Bosons with three-body repulsion on the honeycomb lattice at fixed chemical potential: moment bootstrap

Each site of the infinite honeycomb lattice holds any number of bosons, n = b†b. A site has 3 neighbours.
H = −Σ_⟨ij⟩ (b_i†b_j + h.c.) + (3/2) Σ n_i(n_i − 1) + ½ Σ n_i(n_i − 1)(n_i − 2).
Bound e, the lowest energy per site over all particle numbers.

Bounds and proved ranges are rounded outwards (lower ends down, upper ends up). Gaps come from the rounded bounds.

For a first lower bound, dropping (b_i − b_j)†(b_i − b_j) ≥ 0 from every bond leaves (3/2)n(n − 1) + ½n(n − 1)(n − 2) − 3n on each site. For n = 0, 1, 2, … this convex function starts 0, −3, −3, 3, so e ≥ −3.

Trial states give the upper bounds −1.817 from a mean-field product with ⟨n⟩ = 1.10 and |⟨b⟩| = 0.98; −1.857 from a product of clusters of 4 sites.

The bootstrap works with the moments of a large periodic lattice's ground state, which stays a ground state when averaged over the space group, complex conjugation and the global phase. Let 1 be a neighbour of site 0, and average over the choices. Then
e = (3/2)⟨b†²b²⟩ + ½⟨b†³b³⟩ − 3⟨b₀†b₁⟩.
Minimizing this under constraints that the ground state obeys gives a lower bound. For any operators O, the matrix ⟨O†O′⟩ is positive (positivity), and ⟨[H, O]⟩ = 0 (stationarity). As no O can lower the energy, the matrix G(O, O′) = ½⟨O†[H, O′] + O′†[H, O]⟩ is positive too (stability). For example,
G(b, b) = −3⟨b†²b²⟩ − (3/2)⟨b†³b³⟩ + 3⟨b₀†b₁⟩
G(b†, b†) = 6⟨n⟩ + (15/2)⟨b†²b²⟩ + (3/2)⟨b†³b³⟩ − 3⟨b₀†b₁⟩
G(n, n) = 3⟨b₀†b₁⟩
G(b², b²) = −3⟨b†²b²⟩ − 9⟨b†³b³⟩ − 3⟨b†⁴b⁴⟩ + 6⟨b₀†²b₀b₁⟩
G(b†b², b†b²) = −3⟨b†²b²⟩ − 15⟨b†³b³⟩ − (21/2)⟨b†⁴b⁴⟩ − (3/2)⟨b†⁵b⁵⟩ + 6⟨b₀†²b₀b₁⟩ + 3⟨b₀†³b₀²b₁⟩
G(b†², b†²) = 6 + 66⟨n⟩ + 93⟨b†²b²⟩ + 33⟨b†³b³⟩ + 3⟨b†⁴b⁴⟩ − 12⟨b₀†b₁⟩ − 6⟨b₀†²b₀b₁⟩
G(b, b†b²) = −3⟨b†²b²⟩ − 6⟨b†³b³⟩ − (3/2)⟨b†⁴b⁴⟩ + 3⟨b₀†²b₀b₁⟩

The first rung is positivity for the operators 1, b₀², b₀³, and b, b† and n on site 0 and its 3 neighbours. Later rungs add stationarity and stability, which grow with the moments in use, and these groups of operators with their adjoints (not counting any that the first rung has):
hops (24 operators): b_i†b_j, n_j on bonds with an end within one step
far (30 operators): b within three steps
two-step (18 operators): b_i†b_k for two-step paths that contain site 0
cubics (104 operators): b_i, n_i b_i, n_i b_j, b_i†b_j² on the hops' bonds
pairs (37 operators): b_i², b_i b_j there
quartics (55 operators): b_i†²b_i², b_i†²b_i b_j, n_i n_j there
integers: ⟨O†(n₀ − m)(n₀ − m − 1)O′⟩ is positive, for m = 0…3 and O of degree 2 or less
Each dual certificate is checked in interval arithmetic. Its residual is controlled by a priori bounds ⟨b†ᵏbᵏ⟩ ≤ 2.0, 2.0, 2.9, 4.4, … for k = 1, 2, …, which follow from G(bᵏ, bᵏ) ≥ 0.

Each row keeps the earlier constraints. Where there was a choice, the first column shows the gap that each candidate would leave, and the best was taken. Gaps to −1.857 are relative to the size of the best trial state's hopping energy, which is 2.94.
gap if added | added | moments | largest matrix | e ≥ | gap | seconds (other candidates excluded)
– | first rung | 7 | 5 | −3.376 | 52% | 0.03
– | stationarity and stability | 13 | 5 | −3.376 | 52% | 0.04
hops 16%, far 52%, two-step 30%, cubics 8.8%, pairs 52%, quartics 45%, integers 39% | cubics | 147 | 56 | −2.117 | 8.8% | 0.2
hops 5.3%, far 8.6%, two-step 6.2%, pairs 8.8%, quartics 7.2%, integers 8.8% | hops | 262 | 56 | −2.013 | 5.3% | 0.4
far 5.1%, two-step 5.2%, pairs 5.3%, quartics 5.0%, integers 5.0% | quartics | 475 | 84 | −2.004 | 5.0% | 1
far 4.8%, two-step 4.8%, pairs 4.9%, integers 4.6% | integers | 517 | 84 | −1.993 | 4.6% | 1
far 4.5%, two-step 4.4%, pairs 4.6% | two-step | 933 | 102 | −1.987 | 4.4% | 4
far 4.3%, pairs 4.4% | far | 967 | 102 | −1.983 | 4.3% | 4
– | pairs | 1087 | 102 | −1.981 | 4.2% | 5
The last rung has 47 stationarity equations. Its gap is 5.1% without hops, 4.8% without cubics, 4.7% without stability, 4.7% without quartics, 4.6% without integers, 4.5% without two-step, 4.4% without far, 4.3% without pairs and 4.3% without stationarity.

Some optimal moments of the first and last rungs follow. They are uncertified, and quantities at an optimum use their unrounded values. Extremizing a moment on the last rung, with the energy held below the best trial state's, proves a range for it. A dash marks a first-rung moment that isn't in e, or a range that wasn't calculated.
moment | first rung | last rung | proved range
⟨n⟩ | 1.50 | 1.15 | 0.91 to 1.28
⟨b†²b²⟩ | 0.75 | 0.68 | 0.37 to 0.90
⟨b₀†b₁⟩ | 1.50 | 1.02 | 0.82 to 1.11
⟨n₀n₁⟩ | – | 1.206 | –
⟨b†³b³⟩ | 0.000 | 0.141 | –
The bounds leave open whether the density is exactly 1. In all, −1.981 ≤ e ≤ −1.857. Fitted to the last rung's moments, the operator A ≈ b₀ + 0.33n₀b₀ − 0.47 Σ_j b_j + 0.1n₀ Σ_j b_j − 0.067 Σ_j n_j b_j has ⟨A†A⟩ = 0.0012 before rounding, against 1.1 for its first term alone, so its square is a nearly tight constraint.

With stationarity, stability, cubics, hops and quartics added, at other chemical potentials:
coefficient of Σ n | e ≥ | trial state's e | ⟨n⟩
3/2 | −0.597 | −0.520 | 0.45 to 0.84
3/4 | −1.22 | −1.10 | 0.67 to 1.11
−3/4 | −2.94 | −2.76 | 1.04 to 1.53
−3/2 | −4.01 | −3.80 | 1.20 to 1.71